Raising a lower bound with T1 and T2 operators, a few at a time: 9 electrons in 6 orbitals of NC···Cl···SCH₃ with Cl 2.19 Å from C2 and 2.48 Å from S

The reacting complex NC···Cl···SCH₃, with Cl 2.19 Å from C2 and 2.48 Å from S, in a straight line. Its heavy atoms lie in the xy plane. We keep 9 electrons in 6 atom-centred combinations of ROHF/6-31G* orbitals of the doublet, and freeze the other 46. They are 1 = s(S), 2 = p(Cl→C2), 3 = sp(C2→Cl), 4 = pz(Cl), 5 = pz(S), 6 = p(S).

Let a_p and b_p remove an up and a down electron from orbital p, and E_pq = a_p†a_q + b_p†b_q. Then H = Σ h_pq E_pq + ½ Σ (pq|rs) (E_pq E_rs − δ_qr E_ps) is defined by these rounded integrals, with h_pq = h_qp and (pq|rs) = (qp|rs) = (rs|pq). Any others are set to zero. That can drop small repulsion integrals. With that and the rounding, this H is only a model of the active space. Energies are in millihartree.
h11 = −3339, h22 = −2934, h33 = −2249, h44 = −2820, h55 = −2804, h66 = −2842, h12 = 58, h13 = −10, h16 = 130, h23 = −130, h26 = −96, h36 = −5, h45 = −20
(11|11) = 562, (11|22) = 214, (11|33) = 128, (11|44) = 209, (11|55) = 470, (11|66) = 473, (22|22) = 575, (22|33) = 335, (22|44) = 489, (22|55) = 199, (22|66) = 221, (33|33) = 717, (33|44) = 275, (33|55) = 124, (33|66) = 130, (44|44) = 534, (44|55) = 198, (44|66) = 215, (55|55) = 473, (55|66) = 421, (66|66) = 474
(12|12) = 2, (15|15) = 96, (16|16) = 96, (23|23) = 8, (24|24) = 33, (26|26) = 3, (34|34) = 2, (46|46) = 3, (56|56) = 26
(11|12) = −7, (11|13) = −3, (11|16) = −9, (11|23) = −8, (11|36) = 6, (22|12) = 16, (22|16) = −43, (22|36) = −3, (22|45) = −2, (33|12) = 12, (33|13) = −4, (33|16) = −16, (33|23) = 8, (33|26) = −3, (33|36) = 6, (33|45) = −3, (44|12) = 11, (44|16) = −39, (44|23) = −7, (44|36) = −3, (55|12) = −7, (55|13) = −2, (55|16) = −3, (55|23) = −7, (55|36) = 5, (66|12) = −10, (66|13) = −2, (66|23) = −8, (66|36) = 6
(13|16) = 2, (15|24) = −3, (15|25) = −2, (15|46) = −3, (16|23) = 3, (16|26) = −10, (16|45) = −4, (24|46) = 2, (24|56) = 2

E₀ is the lowest energy of this finite-basis H for 9 electrons with total spin 1/2. ⟨H⟩ is linear in the moments γ_pq = ⟨E_pq⟩ and Γ(pq|rs) = ⟨E_pq E_rs⟩ − δ_qr γ_ps, the spin-free one- and two-electron reduced density matrices (RDMs). As H is real, we can take the state to be real, with γ_pq = γ_qp and Γ(pq|rs) = Γ(rs|pq) = Γ(qp|sr). Minimizing ⟨H⟩ over all values of the moments that meet a chosen set of necessary conditions is a semidefinite program, and gives a lower bound (the variational 2-RDM method, or bootstrap).

Our operators are the excitations E_pq, the triplet excitations M_pq = √6 b_p†a_q, the singlet pairs S_pq = b_q a_p + b_p a_q, the triplet pairs T_pq = √6 a_q a_p, the hole pairs S† and T†, and c_p = √2 a_p and c†. The square roots only clear fractions. Averaging a state over all directions of its spin leaves γ and Γ unchanged, so we always do so, for trial states too. Then γ and Γ determine the averages of our operators' products, through ⟨a_p†a_q⟩ = γ_pq/2, ⟨a_p†b_r†b_s a_q⟩ = [2Γ(pq|rs) + Γ(ps|rq)]/6 and ⟨a_p†a_r†a_s a_q⟩ = [Γ(pq|rs) − Γ(ps|rq)]/6, and the same with a and b exchanged.

The N-representability conditions that we impose are:
- Sum rules, two for the number of electrons and one for the total spin: Σ γ_pp = 9, Σ_r Γ(pq|rr) = 8γ_pq and Σ Γ(pq|qp) = −24.
- The square O†O has ⟨O†O⟩ ≥ 0 for every real combination O of the operators in a chosen basis, so that their moment matrix ⟨A†B⟩ is positive semidefinite. It has a block for each type of operator, and the constant 1 counts as type E. Complete blocks give the P (S, T), Q (S†, T†) and G (E, M) conditions.

For a cubic operator O, the three-body terms cancel in the anticommutator {O†, O} = O†O + OO†, which we take as its square. So ⟨{O†, O}⟩ ≥ 0 is one more condition on the same moments (Erdahl). Cubic operators in the basis get blocks of their own, with entries ⟨{A†, B}⟩. The blocks Ec and Ma hold the products E_pq c_r (spin 1/2) and M_pq a_r (spin 3/2), and if complete they give the T2 condition. Sc and Ta hold S_pq c_r (spin 1/2) and T_pq a_r (spin 3/2), and give T1. Not all are independent, as S_pq c_r + S_qr c_p + S_rp c_q = 0.

This H is small enough to diagonalize, so we do that first. To make a trial state, we take the main kets of the exact lowest state, and optimize and round their amplitudes. This trial state, which we don't normalize, gives an upper bound. In its kets, pq creates the singlet pair a_p†b_q† + a_q†b_p†, pp creates a_p†b_p†, and a lone p creates a_p†.
ψ = 200|11 23 44 66 5⟩ + 165|11 33 44 66 5⟩ + 108|11 22 44 66 5⟩ − 99|11 22 36 44 5⟩ + 84|11 26 33 44 5⟩ + 40|13 22 44 66 5⟩ + 35|11 22 36 55 4⟩ − 33|12 33 44 66 5⟩ − 25|11 26 33 55 4⟩ − 23|11 23 55 66 4⟩ + 19|11 22 33 44 5⟩ − 17|11 33 55 66 4⟩ − 13|11 22 55 66 4⟩ − 12|11 22 33 55 4⟩ + 11|16 22 33 44 5⟩ − 9|11 22 44 56 3⟩ − 8|11 22 33 66 5⟩ + 7|11 33 44 56 2⟩ − 7|13 22 55 66 4⟩ + 5|12 33 55 66 4⟩ + 5|15 22 44 66 3⟩ − 5|16 22 33 55 4⟩ − 4|15 33 44 66 2⟩ + 4|22 33 44 66 5⟩
Its energy is U ≈ −15751.612, and its correlation energy, counted from the determinant of its most occupied natural orbitals, is 33. The orbitals hold 1.97, 1.05, 1.20, 1.96, 1.03 and 1.78 electrons, each rounded separately. By the gap we mean U minus the lower bound, and by a gain or loss a rise or fall of the lower bound. We also use E₀ to judge our progress and decide when to stop.

We start with every linear and quadratic operator in the basis. The bound is then −15758.23.

At each step we look for single operators or small groups that would rule out the current minimizer, and shortlist them, mainly by cheap estimates that use ψ. We try each candidate by solving again, and keep the one that raises the bound most per operator. Those that we show or work through are picked afterwards: the winner, and a sample that favours large gains and violations. Choices are made before rounding, and ties or very near ties are broken arbitrarily. Gains, losses and computed bounds follow from the rounded gaps, so a very small gain or loss shows as zero. Moments, matrix entries, weights and other diagnostics are each rounded from unrounded values, so they can disagree in the last digits, or show as zero when small. Numbers are computed in floating point unless they are called proved. Proved bounds are rounded outwards, and the windows between them come from the printed numbers, as do percentages. By the minimizer we mean the optimal moments, taken near their analytic centre if they aren't unique.

The dual solution is a certificate: it writes ⟨H⟩ as the bound plus nonnegative terms, such as weighted squares. A term's slack is its value in ψ, so the slacks add up to the gap and show where the bound, or ψ, falls short. In a tight certificate, an operator's square can therefore have a large weight only if the operator nearly annihilates ψ. A certificate's split into squares isn't unique, so squares that we quote in different places can come from different splits. If a square averages to −v at the minimizer, forcing it up to zero should raise the bound by about kv²/2, where k is its stiffness. A new operator often gains more than that, since it allows other squares too. One extra solve gives the stiffness of every square: 1/k = gᵀ(∇²Φ)⁻¹g, where g is the gradient of that average with respect to the independent moments, and Φ = −μ Σ log det is the interior-point solver's barrier, summed over the blocks and scalar inequalities, at the central path's point with μ = gap/200.

Step 1. The gap is 6.62. We try 17 candidates, and show 5.
add | lowest eigenvector of the enlarged matrix | eigenvalue −v | eigenvector's square in ψ | k | kv²/2 | gain
S22c3, S22c6, S33c2 | 0.7 S33c2 + 0.7 S22c3 + 0.1 S22c6 | −0.015 | 0.035 | 610 | 0.07 | 0.09
S22c3, S33c2, S66c2 | 0.8 S33c2 + 0.6 S22c3 + 0.05 S66c2 | −0.0069 | 0.072 | 510 | 0.01 | 0.01
T12a3, T23a6 | T23a6 − 0.3 T12a3 | −0.026 | 0.010 | 990 | 0.33 | 0.32
T12a6, T23a6 | T23a6 + 0.2 T12a6 | −0.017 | 0.021 | 920 | 0.13 | 0.14
T13a6, T23a6 | T23a6 + 0.2 T13a6 | −0.031 | 0.0071 | 900 | 0.43 | 0.39
We keep T13a6 and T23a6. To see why T23a6 and T13a6 go together, note that T23a6|13 22 44 66 5⟩ = −T13a6|11 23 44 66 5⟩. These kets have amplitudes 40 and 200 in ψ, so they cancel in T23a6 + 0.2 T13a6. Its square averages to 0.0081 in ψ, against 0.10 for T23a6 alone. The new certificate has T13a6 in the square of T23a6 + 0.18 T13a6, with weight 21, and its cross terms with T13a6 supply 7.7 of the coefficient 24 of Γ(12|33) in ⟨H⟩.

Step 2. The gap is 6.23. We try 15 candidates, and show 5.
Terms with most slack, taking at most one from each block: the square of E66 − 0.92 E33 + 0.73 E55 − 0.67 E44 + … with weight 70 has 1.6; the square of S23 − 0.81 S33 − 0.6 S22 + 0.29 S26 + … with weight 21 has 0.9; the square of S35† + 0.99 S15† − 0.71 S56† + 0.58 S25† + … with weight 11 has 0.7.
Gains from some candidates: M22a3, M61a3, M62a3, M62a6 and M63a6 → 0.42; S22c3, S22c6, S23c6 and S33c2 → 0.27; S22c3, S22c6, S23c6, S33c2 and S44c3 → 0.48; S33c6, S36c1, S36c2, S66c2 and S66c3 → 0.04; T12a3 → 0.03.
A larger group can help where its members can't. So when progress is slow, we may also add many of a block's operators at once, and repeatedly drop those that the certificate needs least. Of the groups along the way that are small enough for one step (never over 14) and keep over 15% of the gain that the pruning starts with, we take the one that gains most per operator. Blocks that are hardly violated or lack fewer than four operators are left out. A dash means that the operators added gain too little to be worth pruning, or that pruning left no such group. In blocks Ec, Ma and Sc the pruning starts from only 64 of the missing operators.
block | lowest eigenvalue if complete | missing operators | gain from all | group left by pruning | its gain | per operator
Ec | −0.085 | 216 | 4.73 | E22c3, E23c6, E26c2, E26c6, E33c3, E36c6, E44c2, E44c3, E55c3, E55c6, E63c2, E63c3, E66c3, E66c6 | 0.67 | 0.048
Ma | −0.066 | 90 | 2.18 | M12a3, M21a3, M22a3, M22a6, M32a3, M33a6, M53a5, M62a3, M62a6, M63a6 | 1.41 | 0.14
Sc | −0.072 | 90 | 1.76 | S22c3, S22c6, S33c2, S36c2, S44c2, S66c2 | 0.83 | 0.14
Ta | −0.0020 | 18 | 0.04 | – | – | –
We keep M12a3, M21a3, M22a3, M22a6, M32a3, M33a6, M53a5, M62a3, M62a6 and M63a6.

Step 3. The gap is 4.82. We try 27 candidates, and show 8.
add | eigenvector | −v | in ψ | k | kv²/2 | gain
M11a6 | 0.5 M22a3 − 0.4 M22a6 − 0.4 M62a3 − 0.3 M11a6 + … | −0.0022 | 0.0050 | 15000 | 0.04 | 0.07
M23a6, M31a2, M32a6 | 0.7 M32a6 + 0.6 M32a3 + 0.2 M31a2 + 0.2 M23a6 + … | −0.015 | 0.0094 | 900 | 0.10 | 0.22
M31a2 | 0.5 M62a3 + 0.4 M22a6 − 0.4 M12a3 − 0.1 M31a2 + … | −0.0039 | 0.0065 | 12000 | 0.09 | 0.13
M31a3 | 0.5 M62a3 − 0.5 M22a3 − 0.3 M12a3 − 0.2 M31a3 + … | −0.0030 | 0.0063 | 20000 | 0.09 | 0.12
M31a6 | 0.5 M62a3 + 0.4 M22a6 − 0.4 M22a3 − 0.06 M31a6 + … | −0.0028 | 0.0056 | 16000 | 0.06 | 0.10
M32a6 | 0.5 M32a3 + 0.4 M32a6 + 0.4 M62a3 + 0.4 M22a6 + … | −0.0090 | 0.0094 | 1200 | 0.05 | 0.06
M52a4 | 0.6 M22a3 − 0.4 M62a3 + 0.4 M12a3 − 0.021 M52a4 + … | −0.00046 | 0.0052 | 32000 | <0.01 | 0.01
M61a3 | 0.6 M62a3 − 0.5 M22a3 + 0.3 M63a6 + 0.1 M61a3 + … | −0.0046 | 0.0059 | 8800 | 0.09 | 0.14
We keep M61a3, which takes two electrons from s(S) and sp(C2→Cl) and puts one into p(S).

Step 4. The gap is 4.68. We try 25 candidates, and show 8.
Slack in each block or other part of the certificate, leaving out any that rounds to zero: E 1.88, M 0.02, S 0.75, S† 1.05, T† 0.78, Ma 0.20.
add | eigenvector | −v | in ψ | k | kv²/2 | gain
M12a6 | 0.8 M12a3 + 0.4 M22a3 − 0.2 M62a3 + 0.2 M12a6 + … | −0.0011 | 0.0025 | 6600 | <0.01 | 0.01
M21a2 | 0.6 M62a3 + 0.5 M22a6 + 0.4 M33a6 + 0.1 M21a2 + … | −0.0046 | 0.0094 | 5300 | 0.06 | 0.12
M21a6 | 0.6 M62a3 + 0.5 M22a6 + 0.4 M33a6 + 0.08 M21a6 + … | −0.0049 | 0.0092 | 5000 | 0.06 | 0.13
M31a2 | 0.6 M62a3 + 0.4 M22a6 + 0.3 M33a6 − 0.1 M31a2 + … | −0.0038 | 0.010 | 5500 | 0.04 | 0.11
M31a3 | 0.5 M22a3 − 0.5 M62a3 + 0.3 M12a3 + 0.1 M31a3 + … | −0.00044 | 0.0063 | 26000 | <0.01 | 0.02
M32a6 | 0.5 M32a3 + 0.5 M62a3 + 0.4 M22a6 + 0.4 M32a6 + … | −0.011 | 0.0087 | 1100 | 0.07 | 0.08
M42a5 | 0.7 M22a3 − 0.4 M62a3 − 0.3 M63a6 + 0.021 M42a5 + … | −0.00047 | 0.0049 | 26000 | <0.01 | 0.01
M53a4 | 0.7 M22a3 − 0.4 M62a3 − 0.3 M63a6 − 0.021 M53a4 + … | −0.00058 | 0.0056 | 26000 | <0.01 | 0.01
We keep M21a6, which takes two electrons from s(S) and p(S) and puts one into p(Cl→C2).

Step 5. The gap is 4.55. We try 26 candidates, and show 4.
Gains from some candidates: M23a6 → 0.00; M32a6 → 0.06; M43a5 → 0.01; M52a4 → 0.01.
We again add many operators at once and prune them. In blocks Ec, Ma and Sc the pruning starts from only 64 of the missing operators.
block | lowest eigenvalue if complete | missing operators | gain from all | group left by pruning | its gain | per operator
Ec | −0.066 | 216 | 3.15 | – | – | –
Ma | −0.018 | 78 | 0.50 | M31a2, M32a6 | 0.08 | 0.040
Sc | −0.048 | 90 | 1.37 | S22c3, S22c6, S23c6, S33c1, S33c2, S36c2, S44c3, S66c3 | 0.59 | 0.074
We keep S22c3, S22c6, S23c6, S33c1, S33c2, S36c2, S44c3 and S66c3.

Step 6. The gap is 3.96. We try 45 candidates, and show 6.
Terms with most slack: the square of E66 − 0.82 E44 + 0.79 E16 + 0.77 E55 + … with weight 60 has 1.0; the square of S33c2 + 0.6 S22c3 + 0.27 S36c2 + 0.21 S22c6 + … with weight 17 has 0.6; the square of T24† − 0.68 T35† − 0.67 T25† − 0.47 T46† + … with weight 7.5 has 0.45.
add | eigenvector | −v | in ψ | k | kv²/2 | gain
M13a6 | 0.7 M22a3 − 0.4 M62a3 − 0.4 M33a6 + 0.07 M13a6 + … | −0.00074 | 0.0032 | 21000 | 0.01 | 0.02
M23a6, M31a2, M32a6 | 0.7 M32a6 + 0.6 M32a3 + 0.3 M23a6 + 0.2 M31a2 + … | −0.017 | 0.011 | 1100 | 0.16 | 0.23
M23a6, M32a6 | 0.7 M32a6 + 0.6 M32a3 + 0.2 M23a6 − 0.2 M21a3 + … | −0.013 | 0.014 | 1200 | 0.10 | 0.14
S12c3 | 0.8 S33c2 + 0.5 S22c3 − 0.1 S23c6 + 0.1 S12c3 + … | −0.0059 | 0.018 | 3400 | 0.06 | 0.10
S36c1, S66c1, S66c2 | 0.5 S66c2 + 0.4 S23c6 − 0.4 S66c3 − 0.4 S33c2 + … | −0.027 | 0.077 | 210 | 0.08 | 0.12
S66c1, S66c2 | 0.5 S66c2 + 0.5 S23c6 − 0.4 S33c2 − 0.4 S66c3 + … | −0.024 | 0.085 | 220 | 0.06 | 0.10
We keep S12c3, which takes three electrons from s(S), p(Cl→C2) and sp(C2→Cl).

Step 7. The gap is 3.86. We try 34 candidates, and show 9.
add | eigenvector | −v | in ψ | k | kv²/2 | gain
M23a6, M31a2, M32a6 | 0.7 M32a6 + 0.5 M32a3 + 0.3 M23a6 + 0.2 M31a2 + … | −0.019 | 0.012 | 1100 | 0.20 | 0.25
M23a6, M32a6 | 0.7 M32a6 + 0.6 M32a3 + 0.3 M23a6 − 0.2 M21a3 + … | −0.014 | 0.016 | 1200 | 0.12 | 0.15
M32a6 | 0.7 M32a3 + 0.6 M32a6 − 0.2 M21a3 + 0.2 M33a6 + … | −0.0076 | 0.019 | 890 | 0.03 | 0.03
S12c6, S66c1, S66c2 | 0.6 S66c2 + 0.5 S22c3 + 0.4 S23c6 − 0.4 S66c3 + … | −0.034 | 0.070 | 240 | 0.14 | 0.19
S12c6, S66c2 | 0.7 S22c3 + 0.6 S33c2 + 0.3 S36c2 + 0.3 S22c6 + … | −0.0028 | 0.028 | 1700 | 0.01 | 0.02
S35c4 | 0.8 S33c2 + 0.5 S22c3 + 0.2 S36c2 + 0.04 S35c4 + … | −0.0022 | 0.021 | 6600 | 0.02 | 0.03
S44c6 | 0.8 S33c2 + 0.5 S22c3 + 0.2 S36c2 + 0.016 S44c6 + … | −0.0014 | 0.020 | 19000 | 0.02 | 0.03
S45c2 | 0.8 S33c2 + 0.5 S22c3 + 0.2 S36c2 − 0.08 S45c2 + … | −0.0083 | 0.027 | 640 | 0.02 | 0.04
S66c1, S66c2 | 0.6 S66c2 + 0.4 S23c6 − 0.4 S66c3 + 0.4 S22c3 + … | −0.027 | 0.088 | 220 | 0.08 | 0.11
We keep M23a6, M31a2 and M32a6. Note that M32a6|11 22 44 66 5⟩ = −M23a6|11 33 44 66 5⟩. These kets have amplitudes 108 and 165 in ψ, so they cancel in M32a6 + 0.65 M23a6. Its square averages to 0.074 in ψ, against 0.50 for M32a6 alone. The new certificate has M23a6 in the square of M32a6 + 0.59 M32a3 + 0.49 M23a6 − 0.13 M22a6 + 0.09 M33a6 + …, with weight 12, and its cross terms with M23a6 supply −3.6 of the coefficient −16 of Γ(23|66) in ⟨H⟩.

At steps 1, 3 and 6 we also tried adding many operators at once and pruning them, but got no better small group. With 26 operators added, the bound is −15755.22 and the gap is 3.61. We stop here, after trying one more step and undoing it, because its best candidate, S66c1 and S66c2, would gain 0.11, which is only 0.055 per operator. Adding many operators at once and pruning them gives no better small group.

To judge what completing one block would gain, we can add up kv²/2 over the negative eigenvectors that it would have at the last minimizer:
block | lowest eigenvalue | Σ kv²/2 | gain
Ec | −0.060 | 4.5 | 2.35
Ma | −0.018 | 0.25 | 0.51
Sc | −0.040 | 0.43 | 0.69
Ta | 0.018 | 0 | 0.00
Completing every cubic block would leave a gap of 1.120.

The sum-of-squares certificate for the conditions that we chose, rounded to rational numbers and verified in exact arithmetic, proves E₀ ≥ −15755.22. These are some of its main squares:
weight | operator | slack
102 | E22 + 0.66 E44 − 0.53 E12 − 1.54 + … | 0.53
97 | S33† + 0.69 S23† + 0.16 S36† + 0.15 S13† + … | 0.02
56 | S22† + 0.73 S23† + 0.28 S12† + 0.27 S26† + … | 0.13
24 | M22a3 + 0.48 M32a3 − 0.31 M63a6 + 0.26 M12a3 + … | 0.09
19 | S33c2 + 0.61 S22c3 + 0.15 S22c6 − 0.15 S23c6 + … | 0.48
12 | M32a6 + 0.61 M32a3 + 0.49 M23a6 + 0.32 M12a3 + … | 0.19
Note that M22a3|11 26 33 44 5⟩ = M32a3|11 22 36 44 5⟩. These kets have amplitudes 84 and −99 in ψ, so they cancel in M22a3 + 0.85 M32a3. Its square averages to 0.0009 in ψ, against 0.30 for M22a3 alone.
Note that S33c2|11 26 33 44 5⟩ = S22c3|11 22 36 44 5⟩. These kets have amplitudes 84 and −99 in ψ, so they cancel in S33c2 + 0.85 S22c3. Its square averages to 0.076 in ψ, against 0.45 for S33c2 alone.
Note that M32a3|11 22 36 44 5⟩ = M32a6|11 22 44 66 5⟩. These kets have amplitudes −99 and 108 in ψ, so they cancel in M32a3 + 0.92 M32a6. Its square averages to 0.13 in ψ, against 0.44 for M32a3 alone.

With the trial state, we have proved −15755.22 ≤ E₀ ≤ −15751.61, a window of 3.61, or 11% of ψ's correlation energy. Our earlier diagonalization gave E₀ ≈ −15751.73, so the lower bound is off by 3.49 and the upper by 0.12.